Lowest level of a nonomino with repulsive and attractive walls

· · · A B
C D E F ·
G · H I ·

In the union of these 9 unit squares, a particle has the energy ∫|∇ψ|² + ∮αψ², so that ∂ψ/∂n + αψ = 0 on the boundary. Here α = −2 along the top of CDE, the left of A and the top of AB; and α = 3 on every other wall. Bound the lowest eigenvalue λ, in the continuum, and decide its sign. Then bound the probabilities of some well-occupied squares.

Bounds, including those on probabilities, are rounded outwards (lower ones down, upper ones up). Gaps and the probabilities' ranges come from the printed numbers.

A constant ψ gives λ ≤ (3×12 − 2×6)/9 = 8/3. Along a straight run of squares, the energy per unit probability is at least the lowest level of an interval with the same length and end coefficients.

direction | runs | length | α at the ends | level ≥
along x | AB | 2 | −2, 3 | −3.999
along x | CDEF | 4 | 3, 3 | 0.455
along x | G | 1 | 3, 3 | 3.906
along x | HI | 2 | 3, 3 | 1.421
along y | AFI | 3 | −2, 3 | −4.000
along y | B, D | 1 | −2, 3 | −3.939
along y | CG, EH | 2 | −2, 3 | −3.999

No square's two runs are cheaper than A's, so slicing gives λ ≥ −7.999.

From above, try a piecewise bilinear ψ with these corner values:

 ·  ·  · 17  2  0
 0  0  0  1  0  0
 0  0  0  0  0  ·
 0  0  0  0  0  ·

Summed over A to I, ∫|∇ψ|² = (1066 + 16 + 0 + 0 + 4 + 4 + 0 + 0 + 0)/6 = 545/3 and ∫ψ² = (1384 + 16 + 0 + 0 + 4 + 4 + 0 + 0 + 0)/36 = 352/9. The integral of ψ² is 213 where α = −2 and 0 where α = 3. So λ ≤ −2199/352 ≤ −6.247.

Hersch's method gives each shared edge its own number p, and adds p∫ψ² over that edge to the energy on one side and −p∫ψ² on the other, which changes nothing in total. Each square then separates into intervals with these Robin coefficients at their ends (α at walls), and λ is at least the lowest square's level. The table gives each interval's two coefficients and its ground state, with rounded constants and coordinates measured within the square, and adds up the exact levels, each rounded down.

square | x ends: ground state | y ends: ground state | level ≥
A | (−2, 2): exp(−2x) | (3.3, −2): sinh(1.98y + 0.69) | −4.000 − 3.925 = −7.925
B | (−2, 3): sinh(1.98(1−x) + 0.80) | (3, −2): sinh(1.98y + 0.80) | −3.939 − 3.939 = −7.878
C | (3, −2): sinh(1.98x + 0.80) | (3.4, −2): sinh(1.98y + 0.67) | −3.939 − 3.921 = −7.860
D | (2, −1.9): sinh(1.90x + 1.8) | (3, −2): sinh(1.98y + 0.80) | −3.602 − 3.939 = −7.541
E | (1.9, −1.9): exp(1.9x) | (3, −2): sinh(1.98y + 0.80) | −3.610 − 3.939 = −7.549
F | (1.9, 3): sin(1.83(1−x) + 0.55) | (3.1, −3.3): cosh(3.30y + 1.7) | 3.342 − 10.892 = −7.550
G | (3, 3): sin(1.98x + 0.58) | (3, −3.4): cosh(3.40y + 1.4) | 3.906 − 11.564 = −7.658
H | (3, −0.2): sin(1.05x + 0.34) | (3, −3): exp(3y) | 1.094 − 9.000 = −7.906
I | (0.2, 3): sin(1.31(1−x) + 0.41) | (3, −3.1): cosh(3.10y + 2.1) | 1.717 − 9.612 = −7.895

Hence λ ≥ −7.925, set by A. Subdividing tightens this. Each row below uses the optimal p on its grid for the lower bound, and Rayleigh–Ritz with piecewise biquadratic functions for the upper one. The best trial state's kinetic energy is 8.33. Graded parts grow as 1:3:5:… from both ends.

parts per side | numbers p | functions | lower | upper | gap/kinetic energy | time
1 | 9 | 55 | −7.922 | −7.754 | 2.0% | 5 ms
2 equal | 54 | 181 | −7.912 | −7.881 | 0.37% | 10 ms
4 graded | 252 | 649 | −7.9013 | −7.8943 | 0.084% | 20 ms
8 graded | 1080 | 2449 | −7.8985 | −7.8969 | 0.019% | 70 ms
16 graded | 4464 | 9505 | −7.89759 | −7.89724 | 0.0042% | 0.3 s

The attraction pulls λ below zero, which the bilinear trial state is the first to prove.

Add a potential ±v where the ground state has probability P. As a trial state it gives λ(±v) ≤ λ ± vP, so with λ ≤ −7.89724, Hersch's lower bounds on λ(+v) and λ(−v) confine P.

place | v | λ(+v) ≥ | λ(−v) ≥ | proved range of P | best trial state
A | 0.5 | −7.41106 | −8.38576 | 97.2% to 97.8% | 97.5%